The two lowest P° levels of charges −1, −1, +3/2 with masses 4, 1, ∞, by a spectral homotopy

Particles 1, 2 and 3 have charges −1, −1, +3/2 and masses 4, 1, ∞, and move in continuous space. With ħ = 1,
H = p₁²/8 + p₂²/2 − 1.5/r₁ − 1.5/r₂ + 1/r₁₂,
where r₁ and r₂ are measured from particle 3.
The P° sector has L = 1 and odd parity. Its continuum starts at E∞ = −4.5, the 1s energy of the pair (1, 3). Enclose its lowest levels E₁ ≤ E₂, relative to the binding energies Bₖ = E∞ − Eₖ, taking the bound on E₃ from a homotopy.

Bounds and the final ranges are rounded outwards (lower ends down, upper ends up), but Ritz values along the path to the nearest. Gaps, shortfalls and margins come from the printed numbers, unless stated otherwise.

The start. Dropping 1/r₁₂ leaves the hydrogenic H(0), whose lowest P° levels are at least −4.78125 (1s2p), −4.62500 (1s3p), −4.57032 (1s4p), −4.54500 (1s5p), −4.53125 (1s6p), −4.52296 (1s7p), −4.51758 (1s8p), −4.51389 (1s9p), −4.51125 (1s10p) and −4.50930 (1s11p).

The homotopy. H(t) = H(0) + t × 1/r₁₂ increases with t, so a lower bound on a level holds for all later t. Each step picks a t at which level j is still under the known bound ρ on level j + 1, and bounds level j by Temple's inequality, Eⱼ ≥ ⟨H⟩ − σ²/(ρ − ⟨H⟩), for a function of 170 terms with variance σ². It starts from H(0)'s level 10, and rounds each bound down:
t | known | ⟨H(t)⟩ | σ² | new
0.13 | E₁₀ ≥ −4.5093 | −4.509385 | 3.35e-9 | E₉ ≥ −4.50943
0.255 | E₉ ≥ −4.50943 | −4.509569 | 9.81e-9 | E₈ ≥ −4.50964
0.38 | E₈ ≥ −4.50964 | −4.509801 | 1.65e-8 | E₇ ≥ −4.50991
0.505 | E₇ ≥ −4.50991 | −4.510104 | 2.18e-8 | E₆ ≥ −4.51022
0.635 | E₆ ≥ −4.51022 | −4.510394 | 2.48e-8 | E₅ ≥ −4.51054
0.77 | E₅ ≥ −4.51054 | −4.510660 | 2.45e-8 | E₄ ≥ −4.51087
0.905 | E₄ ≥ −4.51087 | −4.511066 | 2.16e-8 | E₃ ≥ −4.51118
So the index falls from 10 to 3, and that level's Ritz value at t = 1 is −4.50781.

The lowest Ritz values along the path, in the homotopy's space of 170 terms:
t | E₁ | E₂ | E₃ | E₄ | E₅
0 | −4.78125 | −4.62500 | −4.57031 | −4.54500 | −4.53125
0.25 | −4.69535 | −4.58682 | −4.54883 | −4.53125 | −4.52170
0.5 | −4.62505 | −4.55557 | −4.53126 | −4.52000 | −4.51389
0.75 | −4.57035 | −4.53126 | −4.51758 | −4.51125 | −4.50781
1 | −4.53126 | −4.51389 | −4.50781 | −4.50500 | −4.50347

Temple and Lehmann. Take the bound on E₃ as ρ = −4.51118. No level lies between E₂ and ρ, so (H − E₂)(H + 4.51118) ≥ 0. Any ψ with ⟨H⟩ < −4.51118 and variance σ² then gives E₂ ≥ ⟨H⟩ − σ²/(−4.51118 − ⟨H⟩). Temple's bound uses the second Rayleigh–Ritz function, and Lehmann's the function that maximizes the right-hand side, among
ψ = [w₂P(Ω) + w₁P(Ω − 2)] exp(−6r₁ − 0.22r₂) + [w₂P(Ω − 2) + w₁P(Ω − 3)] exp(−6r₁ − 1.1r₂) + [w₂P(Ω − 1) + w₁P(Ω − 2)] exp(−6.9r₁ − 6.9r₂),
where wⱼ = xⱼ + iyⱼ, and each P(n) is any polynomial of degree n in r₁, r₂, r₁₂ (absent for n < 0). For φ = w₂ exp(−6r₁ − 0.22r₂), with θᵢ the angle at particle i,
Hφ/φ ≈ −4.5242 − 1.06/r₂ + 1/r₁₂,
[H, r₁₂]φ/φ ≈ −2.25/r₁₂ + 1.5 cos θ₁ + 0.22 cos θ₂ + w₁/(w₂r₁₂),
so a factor 1 + 0.8r₁₂ cancels φ's pole at r₁₂ = 0. The table gives the Ritz upper bound, that function's variance, the two lower bounds, and the gap from Lehmann to Ritz.
Ω | terms | Ritz | σ² | Temple | Lehmann | gap/B₂ | seconds
1 | 5 | −4.511 | 2.40e-4 | – | – | – | 0.01
2 | 17 | −4.5136 | 9.04e-5 | −4.551 | −4.5223 | 0.63 | 0.04
3 | 43 | −4.51387 | 1.89e-5 | −4.5209 | −4.5154 | 0.11 | 0.1
4 | 89 | −4.513892 | 1.59e-6 | −4.51448 | −4.513972 | 0.0058 | 0.4
5 | 161 | −4.51389322 | 9.17e-8 | −4.513928 | −4.5138994 | 4.4e-4 | 1
Up to Ω = 1 the Ritz value exceeds −4.51118, so no lower bound is given. Interval arithmetic certifies −4.5138994 ≤ E₂ ≤ −4.51389322, and the upper bound gives the scale B₂ ≈ 0.01389.

A certificate of 9 terms:
ψ = (1 − 0.039r₂ − 0.013r₁r₂ + 0.013r₁r₁₂ − 0.00031r₂³ + 0.00046r₁r₂² − 0.00046r₁r₁₂²) w₂ exp(−6r₁ − 0.22r₂) + (−0.26r₂ + 0.25r₁₂) w₂ exp(−6r₁ − 1.1r₂)
has ⟨H⟩ ≈ −4.51387 and σ² ≈ 6.17e-6. Subtracting 6.17e-6/0.00269 gives E₂ ≥ −4.5162, which is 0.17 B₂ short of the upper bound. Refitting without each term in turn, with unrounded coefficients, multiplies the shortfall by 4.3, 1.5, 1.2, 1.2, 8.0, 1.2, 1.2, 1.3, 2.3.

What mattered for E₂. With the space at Ω = 4 restricted in one way at a time, the unrounded bounds lie this far from the unrounded Ritz value at Ω = 5, in units of B₂:
restriction | terms | Ritz above | Lehmann below
full space | 89 | 4.2e-5 | 0.0056
without exp(−6r₁ − 1.1r₂) | 75 | 1.6e-4 | 0.14
without exp(−6.9r₁ − 6.9r₂) | 59 | 4.7e-5 | 0.020
no r₁₂ in P | 46 | 2.1e-4 | 0.27
even powers of r₁₂ in P | 59 | 7.2e-5 | 0.14
P linear in r₁₂ | 72 | 4.2e-5 | 0.011
P quadratic in r₁₂ | 84 | 4.2e-5 | 0.0058
only the factor w₂ | 65 | 5.7e-5 | 0.038
exact cusps for each factor and exponential | 51 | 0.0012 | 0.29

Level 1. The lower bound on E₂, rounded down, now serves as ρ = −4.5139, with
ψ = [w₂P(Ω) + w₁P(Ω − 2)] exp(−6r₁ − 0.42r₂) + [w₂P(Ω − 2) + w₁P(Ω − 3)] exp(−6r₁ − 1.6r₂) + [w₂P(Ω − 1) + w₁P(Ω − 2)] exp(−6.9r₁ − 6.9r₂). Its first term has Hφ/φ ≈ −4.5882 − 0.66/r₂ + 1/r₁₂.
Ω | terms | Ritz | σ² | Temple | Lehmann | gap/B₁ | seconds
0 | 1 | −4.5168 | 0.00225 | −5.30 | −5.30 | 25 | 0.01
1 | 5 | −4.5291 | 4.14e-4 | −4.557 | −4.543 | 0.44 | 0.01
2 | 17 | −4.5309 | 2.95e-4 | −4.549 | −4.5336 | 0.086 | 0.05
3 | 43 | −4.53123 | 6.23e-5 | −4.5349 | −4.53156 | 0.011 | 0.1
4 | 89 | −4.531261 | 7.19e-6 | −4.53168 | −4.531274 | 4.2e-4 | 0.3
5 | 161 | −4.53126334 | 6.43e-7 | −4.531301 | −4.53126422 | 2.8e-5 | 0.8
At Ω = 2, by the unrounded values, Lehmann gives up about 1.5e-4 in ⟨H⟩ to cut σ² from 2.95e-4 to 4.61e-5. So −4.53126422 ≤ E₁ ≤ −4.53126334, and the upper bound gives the scale B₁ ≈ 0.03126.

A certificate of 8 terms:
ψ = (1 + 0.32r₂ − 0.059r₁r₂ + 0.059r₁r₁₂ + 0.0057r₂²r₁₂ − 0.0028r₂r₁₂² − 0.0000049r₁r₁₂²) w₂ exp(−6r₁ − 0.42r₂) + (0.51r₁₂) w₂ exp(−6r₁ − 1.6r₂)
has ⟨H⟩ ≈ −4.53116 and σ² ≈ 2.50e-5. Subtracting 2.50e-5/0.01726 gives E₁ ≥ −4.5327, which is 0.046 B₁ short of the upper bound. Refitted without each term in turn, the shortfall grows by factors of 7.7, 7.2, 1.5, 1.5, 4.4, 4.2, 1.0, 2.1.

Uncertified moments of three trial functions for E₁, where a cusp is the mean logarithmic slope of ψ at contact:
function | Ritz, Ω = 2 | Lehmann, Ω = 2 | Ritz, Ω = 5
⟨r₁⟩ | 0.2500 | 0.2500 | 0.2500
⟨r₂⟩ | 9.389 | 9.012 | 9.993
⟨r₁₂⟩ | 9.393 | 9.016 | 9.997
⟨1/r₁₂⟩ | 0.1298 | 0.1341 | 0.1251
cusp in r₁ (Kato's value: −6) | −6.000 | −6.000 | −6.000

What the starting level buys:
start at t = 0 | steps in t | E₃ ≥ | margin over E₂'s upper bound, in B₂
E₃ ≥ −4.57032 | none | −4.57032 | too low
E₄ ≥ −4.545 | 0.295 | −4.54571 | too low
E₅ ≥ −4.53125 | 0.245, 0.485 | −4.53246 | too low
E₆ ≥ −4.52296 | 0.21, 0.415, 0.62 | −4.52443 | too low
E₇ ≥ −4.51758 | 0.18, 0.36, 0.54, 0.72 | −4.51924 | too low
E₈ ≥ −4.51389 | 0.16, 0.32, 0.475, 0.635, 0.795 | −4.51569 | too low
E₉ ≥ −4.51125 | 0.145, 0.285, 0.425, 0.565, 0.71, 0.86 | −4.51309 | 0.058
E₁₀ ≥ −4.5093 | 0.13, 0.255, 0.38, 0.505, 0.635, 0.77, 0.905 | −4.51118 | 0.20
For comparison, Bazley's method, which replaces 1/r₁₂ by the inverse of the matrix of r₁₂ on 11 hydrogenic states, gives E₃ ≥ −4.50786, a margin of 0.43 B₂.

What follows. Far out, particle 2 feels −0.5/r, so B = 0.125/ν² defines an effective quantum number ν. The last 2 columns show how far each lower bound falls short of the best upper one, divided by that level's scale.
k | Bₖ | ν | H(0) | Lehmann
1 | 0.03126334 to 0.03126422 | 1.99954 to 1.99958 | 8.0 | 2.8e-5
2 | 0.01389322 to 0.01389940 | 2.9988 to 2.9996 | 8.0 | 4.4e-4